The quadrupole moment Θ_zz of CP from energy bounds alone

CP has a bond of 1.55 Å, with z pointing from C to P. Ĥ is the Coulomb Hamiltonian of 9 electrons (12 more are frozen) in 8 orbitals: 5σ² 6σ² 2π⁴ 7σ¹ of Hartree–Fock (ROHF) in cc-pVTZ, and the 3 virtual combinations closest to the STO-3G space. Its rounded integrals define a finite-basis problem, not the continuum one. Energies are in mEh, with totals counted from E(ROHF) = −378.477 Eh. The spin-averaged Fock levels are 5σ −960 (53% on C), 6σ −558 (83% on P), 2π −394, 7σ −250 (90% on C), 3π 186 and 8σ 655 (61% on P). Percentages are uncertified weights of orbitals on atoms and, below, of vectors in excitations i → a of the ROHF determinant (only the largest are listed).

ψ is the lowest of 616 ²A₁ states (in C₂v), and A is the quadrupole moment Θ_zz, ½Σq(3z² − r²) over all charges q, about the centre of nuclear charge (in ea₀²). Operators are projected on these states. Enclose ⟨A⟩ in ψ from the concavity of the lowest energy of Ĥ + λA, using a sharp floor under the second level and these trial states, found anew at each λ in fixed orbitals: configuration interaction truncated by excitation rank. Bounds are rounded outwards. Widths are taken from the printed bounds; other table entries, intermediate steps and diagnostics use unrounded values.

As exceptions, the worked example's bounds on ⟨A⟩, its δ, each λ* and ratios quoted in the text come from the printed numbers. The Ritz bound U is rounded up, and Temple's L down.

Shell by shell, ROHF gives 21.012 (nuclei and frozen electrons) − 2×1.022 (5σ) − 2×3.272 (6σ) − 4×0.673 (2π) − 7.975 (7σ) ≈ 1.76. A's spectrum lies between A₋ = −22 and A₊ = 17.6. With ψ as a trial state, the lowest ²A₁ level of Ĥ + λ(A − 1.8) obeys E₀(λ) ≤ E₀(0) + λ(⟨A⟩ − 1.8). So ⟨A⟩ is enclosed by a Ritz bound U ≥ E₀(0) and Temple's L = E − σ²/(β − E) ≤ E₀(±λ), where E and σ are a trial state's mean energy and spread. β is the second level (at λ = 0, 57% 6σ → 7σ) rounded down, and is proved by an untimed Cholesky factorization after lifting the lowest state. λ is in mEh per ea₀².

CISDTQ5 (588 functions) has U = −113.65. At λ = 10, L = −119.895 − 18.459²/(46 + 119.895) ≈ −121.95, so ⟨A⟩ ≥ 1.8 + (−121.95 + 113.65)/10 ≈ 0.9. At λ = −10, L = −114.149 − 17.299²/(91 + 114.149) ≈ −115.61, so ⟨A⟩ ≤ 1.8 + (−113.65 + 115.61)/10 ≈ 2.0.
λ | E | σ | β | L | ⟨A⟩
−50 | −180.39 | 13.1 | 108 | −181.00 | ≤ 3.2
−20 | −121.18 | 16.4 | 105 | −122.38 | ≤ 2.3
−10 | −114.15 | 17.3 | 91 | −115.61 | ≤ 2.0
−5 | −113.07 | 17.7 | 82 | −114.68 | ≤ 2.1
−2 | −113.22 | 17.9 | 76 | −114.91 | ≤ 2.5
0 | −113.65 | 18.0 | 71 | −115.41 | –
2 | −114.35 | 18.1 | 67 | −116.17 | ≥ 0.5
5 | −115.91 | 18.3 | 59 | −117.83 | ≥ 0.9
10 | −119.89 | 18.5 | 46 | −121.95 | ≥ 0.9
20 | −133.22 | 18.6 | 15 | −135.56 | ≥ 0.7
50 | −222.91 | 17.7 | −102 | −225.51 | ≥ −0.5

Summed over excited states, the uncertified curvature −E₀″(0) is χ = 2×2.72²/475 (58% 2π → 3π) + 2×1.07²/624 (48% 2π² → 3π²) + 2×1.44²/695 (17% 2π² → 3π²) + 2×1.94²/850 (34% 6σ → 8σ) + … ≈ 0.0673. If the uncertainty δ = U − L(0) = 1.76 and χ stayed constant, ±λ would give a width of 2δ/λ + χλ, which is least, 0.97, at λ* = √(3.52/0.0673) ≈ 7.2. Of the actual 1.1, rounding aside, about 66% comes from curvature, 32% from the errors of L and the rest from the error of U.

For each trial space, trying round λ in a range set by λ*, the excitation gap and A's spread, and with the width in units of 0.239, the distance from ROHF's 1.755 to the uncertified true 1.516:
trial | dimension | ms each | δ | λ* | best λ tried | lower | upper | width
ROHF | 1 | <0.1 | 2000 | 240 | 10, −50 | A₋ | A₊ | 170
CIS | 12 | 0.5 | 1800 | 230 | ±50 | A₋ | 17 | 160
CISD | 79 | 1 | 120 | 60 | 20, −50 | −9 | 6 | 63
CISDT | 258 | 3 | 88 | 51 | ±50 | −2.7 | 4.0 | 28
CISDTQ | 478 | 22 | 4.8 | 12 | ±10 | 0.5 | 2.3 | 7.5
CISDTQ5 | 588 | 40 | 1.8 | 7.2 | ±10 | 0.9 | 2.0 | 4.6
CISDTQ56 | 614 | 44 | 0.0091 | 0.52 | ±0.5 | 1.481 | 1.552 | 0.30

From CISDTQ5 to CISDTQ56, δ shrinks 200-fold and the width 15-fold. The ROHF value, 1.75503, is first excluded by CISDTQ56, and that proves that correlation in this space lowers ⟨A⟩ by 0.203 to 0.275 ea₀². ⟨A⟩ is positive, as CISDTQ is the first to prove. Of the uncertified shift, −0.239, changes of occupation (chiefly 5σ −0.014, 6σ −0.031, 2π −0.169, 3π +0.181 and 8σ +0.022) supply −0.339. The other 0.100 is off-diagonal, A_pq times the density matrix, with its largest terms from 5σ–7σ (2×2.01×0.0286 ≈ 0.11), 6σ–7σ (2×1.13×(−0.0413) ≈ −0.093) and 7σ–8σ (2×1.46×0.0207 ≈ 0.060).

Varying C–P, with new orbitals but λ kept near its best value above, CISDTQ56 gives:
C–P | ROHF value | β − U | δ | λ | lower | upper
1.30 Å | 0.22 | 210 | 0.00064 | ±0.2 | 0.158 | 0.174
1.55 Å | 1.76 | 185 | 0.0091 | ±0.5 | 1.481 | 1.552
1.80 Å | 3.19 | 145 | 0.031 | ±1 | 2.59 | 2.77
2.10 Å | 4.73 | 98 | 0.050 | 0.5, −1 | 3.61 | 3.92
2.50 Å | 7.02 | 57 | 0.036 | ±0.5 | 4.40 | 4.74

So ⟨A⟩ rises at each step from 1.30 Å to 2.50 Å.